Sharing the kinetic energy among the terms of the potential −0.25/r + 4r^(3/2) + r²

In the continuum in three dimensions, H = −∇² + V(r) (ħ = 1, mass ½), with V(r) = −0.25/r + 4r^(3/2) + r². Bound the lowest level E for ℓ = 1, ℓ = 3 and ℓ = 5 by splitting H into three one-term problems. Errors, in brackets, are relative to the kinetic energy.

Bounds are rounded outwards (lower ones down, upper ones up), and the scaled levels ε are rounded down. Errors come from the printed numbers.

Give each term a share x of T = −∇². The lowest level of a sum is at least the sum of the lowest levels, which by scaling are 0.0625ε/x for −0.25/r, 4^(4/7) x^(3/7) ε for 4r^(3/2) and √x ε for r². Each ε is the level for coefficients of unit size. It depends on λ, where the centrifugal term is (λ² − ¼)/r². For −1/r, ε = −1/(1 + 2λ)². For r², ε = 2 + 2λ. Validated node counts bound ε from below in the other cases. The best shares make ⟨T⟩ equal in the pieces' own ground states. Next, λ²/r² can have its own shares y, so that a piece's kinetic part is proportional to x(−d²/dr² − 1/(4r²)) + yλ²/r², and its own λ is λ√(y/x). The best y make the pieces agree on ⟨1/r²⟩ too. Moments are uncertified, as is a piece's slack, which is its energy in the true state minus its lowest level. Errors are measured from the middle of the true level's interval.

For ℓ = 1, λ = 1.5, and the true level has 10.5378431 < E < 10.5378432, ⟨T⟩ ≈ 4.89 and ⟨1/r²⟩ ≈ 1.33. With ε = −0.0625, 4.25082 and 5, equal shares give −0.012 + 5.862 + 2.887, or E ≥ 8.73 (37%), and ⟨T⟩ ≈ 0.0352, 7.54 and 4.33. Shares 0.0283, 0.7107 and 0.261 give −0.13803 + 8.10856 + 2.55441, or E ≥ 10.524 (0.28%), with ⟨T⟩ ≈ 4.88, 4.89 and 4.89, and ⟨1/r²⟩ ≈ 1.63, 1.33 and 1.30. With both kinds of share:
term | x | y | own λ | ε | level | ⟨1/r²⟩ | share of slack
−0.25/r | 0.011 | 0.0375 | 2.7696 | −0.0233864 | −0.13288 | 1.33 | 69%
4r^(3/2) | 0.709 | 0.7125 | 1.5037 | 4.25634 | 8.11077 | 1.33 | 5%
r² | 0.28 | 0.25 | 1.4174 | 4.83473 | 2.55830 | 1.33 | 26%
This sums to E ≥ 10.5361 (0.036%), so y removes 87% of the error. The radial function r exp(−½(r/b)²) has ⟨H⟩ ≈ 2.5/b² − 0.188063/b + 7.67074b^(3/2) + 2.5b². At b = 0.715 that is 4.89021 − 0.26303 + 4.63763 + 1.27806, so E ≤ 10.5429 (0.10%). The radial function r exp(−½(r/b)^1.9) has ⟨H⟩ ≈ 2.23700471/b² − 0.1791279/b + 8.3299201b^(3/2) + 2.7963668b². At b = 0.676 that is 4.8952346 − 0.2649821 + 4.6297856 + 1.2778725, so E ≤ 10.537911 (0.0014%).

For ℓ = 3, λ = 3.5, and the true level has 18.2115022 < E < 18.2115023, ⟨T⟩ ≈ 8.28 and ⟨1/r²⟩ ≈ 0.531. With ε = −0.015625, 7.10007 and 9, equal shares give −0.003 + 9.791 + 5.196, or E ≥ 14.98 (39%), and ⟨T⟩ ≈ 0.00879, 12.6 and 7.79. Shares 0.0109, 0.6941 and 0.295 give −0.08959 + 13.40710 + 4.88825, or E ≥ 18.2057 (0.070%), with ⟨T⟩ ≈ 8.22, 8.28 and 8.29, and ⟨1/r²⟩ ≈ 0.587, 0.533 and 0.526. With both kinds of share:
term | x | y | own λ | ε | level | ⟨1/r²⟩
−0.25/r | 0.0035 | 0.0126 | 6.6408 | −0.00490285 | −0.087551 | 0.528
4r^(3/2) | 0.6765 | 0.6984 | 3.5562 | 7.17704 | 13.404088 | 0.531
r² | 0.32 | 0.289 | 3.3262 | 8.6523 | 4.894480 | 0.531
This sums to E ≥ 18.21101 (0.0059%), so y removes 92% of the error. The radial function r³ exp(−½(r/b)^1.9) has ⟨H⟩ ≈ 3.91895925/b² − 0.1208212/b + 13.4240944b^(3/2) + 5.169914b². At b = 0.688 that is 8.2793048 − 0.1756122 + 7.6606859 + 2.4471478, so E ≤ 18.211527 (0.00030%).

For ℓ = 5, λ = 5.5, and the true level has 25.4964532 < E < 25.4964534, ⟨T⟩ ≈ 11.5 and ⟨1/r²⟩ ≈ 0.325. With ε = −1/144, 9.76623 and 13, equal shares give −0.001 + 13.47 + 7.51, or E ≥ 20.9 (40%), and ⟨T⟩ ≈ 0.00391, 17.3 and 11.3. Shares 0.00613, 0.67687 and 0.317 give −0.07080 + 18.24402 + 7.31936, or E ≥ 25.4925 (0.034%), with ⟨T⟩ ≈ 11.6, 11.6 and 11.5, and ⟨1/r²⟩ ≈ 0.350, 0.326 and 0.323. With both kinds of share:
term | x | y | own λ | ε | level | ⟨1/r²⟩
−0.25/r | 0.0018 | 0.00676 | 10.659 | −0.00200781 | −0.069716 | 0.326
4r^(3/2) | 0.6582 | 0.68124 | 5.5954 | 9.89018 | 18.255421 | 0.325
r² | 0.34 | 0.312 | 5.2687 | 12.5373 | 7.310439 | 0.326
This sums to E ≥ 25.49614 (0.0027%), so y removes 92% of the error. The radial function r⁵ exp(−½(r/b)^1.9) has ⟨H⟩ ≈ 5.5607304/b² − 0.09665252/b + 18.0394273b^(3/2) + 7.6007855b². At b = 0.694 that is 11.5455041 − 0.1392688 + 10.4294631 + 3.6608119, so E ≤ 25.496511 (0.00050%).